A conformal image of the disc, of degree 5

The region is the image of |z| < 1 under f = z + z⁴/12 − 2z⁵/15. Bound the lowest eigenvalue λ of the continuum −∇² with a hard wall.

Bounds are rounded outwards (lower ones down, upper ones up). Gaps and percentages come from the printed bounds.

Here f′ = 1 + z³/3 − 2z⁴/3, and 1/3 + 2/3 ≤ 1, so Re f′ > 0 and f is one-to-one, though the wall has a cusp wherever f′ vanishes on the rim. Pulled back to the disc, with z = r exp(iθ), the problem is −∇²ψ = λ|f′|²ψ. The area is π(1 + 1/36 + 4/45) ≤ 1.11667π, so with j = 2.4048255…, Faber–Krahn gives λ ≥ j²/1.11667 ≥ 5.178. The trial state 1 − r² gives λ ≤ 1/(1/6 + 1/1080 + 2/945) ≤ 5.893. The torsion function solves −∇²w₁ = |f′|² term by term:

source | term of w₁ | ∫source×w₁/π
1 | (1 − r²)/4 | 281/2160
r⁶/9 | (1 − r⁸)/576 | 0.00148
4r⁸/9 | (1 − r¹⁰)/225 | 0.00397
−4r⁷/9 × cos θ | −(r − r⁹)/180 × cos θ | 0.00011
2r³/3 × cos 3θ | (r³ − r⁵)/24 × cos 3θ | 1/1440
−4r⁴/3 × cos 4θ | −(r⁴ − r⁶)/15 × cos 4θ | 1/675

The last column adds up to m₁ ≤ 0.13783. The disc with the same torsional rigidity πm₁ has a lower level (Kohler-Jobin), so λ ≥ j²/√(8m₁) ≥ 5.5074. Iterate −∇²wₙ₊₁ = |f′|²wₙ exactly, with mₙ = ∫|f′|²wₙ/π and m₀ = area/π. Then wₙ has the energy m₂ₙ₋₁/m₂ₙ, an upper bound, and the variance m₂ₙ₋₂/m₂ₙ − (m₂ₙ₋₁/m₂ₙ)². From below, Payne–Rayner's (∫ψ)² ≥ (4π/λ)∫ψ² gives λ²ⁿ⁺¹ ≥ 4/m₂ₙ, and Temple can use λ₂ ≥ 10.3, twice Faber–Krahn's bound (Krahn–Szegő).

n | m₂ₙ₋₁ | m₂ₙ | variance | Payne–Rayner | Temple | upper | Temple's gap/upper | time so far
1 | 0.1378297 | 0.02316609 | 12.805 | 5.5684 | 3.006 | 5.950 | 49% | 2 ms
2 | 0.004039216 | 0.0007089130 | 0.214 | 5.6272 | 5.651 | 5.698 | 0.82% | 10 ms
3 | 0.0001245832 | 2.190008×10⁻⁵ | 0.0089 | 5.6449 | 5.6867 | 5.68871 | 0.035% | 40 ms

The best mixtures of the first two, three and four iterates put λ in [5.666, 5.690], [5.688187, 5.688284] and [5.688266, 5.688269]. Against the last upper bound, Faber–Krahn is 9.0% too low, and Kohler-Jobin 3.2%.